Particular solutions in a convex hexagon

The vertices are A(0, 0), B(3, 0), C(5, 1), D(6, 3), E(3, 5) and F(0, 3), anticlockwise. Enclose the lowest eigenvalues of the continuum −∇² with hard walls.

Bounds are rounded outwards (lower ones down, upper ones up), and the relative error ε is rounded up.

In polar coordinates about a corner, with θ = 0 on the next side and continuous across the polygon, write [ν] = J_ν(0.967r) sin νθ. If ν is a multiple of 180°/angle, this vanishes on both adjacent sides. The sum u of the terms below solves −∇²u = 0.967²u exactly, and is fitted to be small on the walls. Every fit starts from an accurate finite-element estimate of the level.

corner | angle | terms | r, θ at (2.5, 2) | value there
A | 90° | −5.29[2] − 4.05[4] | 3.202, 38.7° | −2.7612
B | 153.43° | 1.65[1.173] − 0.45[2.346] − 1.21[3.519] + 4.6[4.693] | 2.062, 77.5° | 1.0083
C | 143.13° | 1.54[1.258] − 1.8[2.515] + 1.38[3.773] | 2.693, 94.8° | 1.2139
D | 97.13° | −0.16[1.853] − 1.14[3.707] | 3.640, 49.6° | −0.0495
E | 112.62° | 1.64[1.598] − 2.01[3.197] | 3.041, 46.8° | 0.5239
F | 123.69° | 1.67[1.455] − 1.55[2.911] − 1.58[4.366] | 2.693, 68.2° | 1.0630

side | u at its midpoint, corner by corner | proved bound on its size along the side
AB | 0.6780 + 0.4437 − 0.8324 − 0.2887 = 0.0006 | 0.0075
BC | −1.0192 + 0.1228 + 0.6438 + 0.2525 = −0.0001 | 0.0038
CD | −0.9991 + 0.1423 + 0.8416 + 0.0164 = 0.0012 | 0.0063
DE | 0.7177 − 0.7503 − 0.0865 + 0.1195 = 0.0004 | 0.0061
EF | 0.0576 + 0.9115 − 0.5251 − 0.4467 = −0.0027 | 0.0029
FA | −0.1569 + 0.7523 + 0.0248 − 0.6170 = 0.0032 | 0.0044

On the disc of radius 2 about (2.5, 2), the angular mean of u is 0.998 J₀(0.967r), whose square integrates to 0.998²π×2²(J₀² + J₁²), with J₀ = 0.262 and J₁ = 0.580 at the rim. So ‖u‖ ≥ 2.25. Then ε = (wall maximum)√area/‖u‖ ≤ 0.0075√21/2.25 ≤ 0.016, and Moler–Payne puts a level between 0.967²/(1 ± ε), in [0.920, 0.951]. It is λ₁, since finite elements prove λ₂ ≥ 2.00. Longer sums, with the wavenumber refitted, give:

terms | relative error ε | lower | upper | time
24 | 0.00096 | 0.9350 | 0.9369 | 0.1 s
32 | 3.9×10⁻⁵ | 0.935913 | 0.935987 | 0.2 s
40 | 1.8×10⁻⁶ | 0.9359483 | 0.9359517 | 0.2 s
48 | 1.5×10⁻⁷ | 0.93594985 | 0.93595014 | 0.2 s

With one corner left out and all 40 terms placed at the others, ε is 0.017 without B (ν = 1.173), 0.013 without C (ν = 1.258), 0.010 without F (ν = 1.455), 0.0055 without E (ν = 1.598), 0.00068 without D (ν = 1.853) and 2.9×10⁻⁵ without A (ν = 2).

Higher levels are enclosed in the same way, and numbered by finite-element bounds on their neighbours.

level | the one before ≤ | the next ≥ | ε, 48 terms | enclosure
2 | 0.936 | 2.65 | 3.9×10⁻⁷ | 2.0245497 to 2.0245513
3 | 2.03 | 3.55 | 1.9×10⁻⁶ | 2.686185 to 2.686196
4 | 2.69 | 4.09 | 6.0×10⁻⁶ | 3.605657 to 3.605702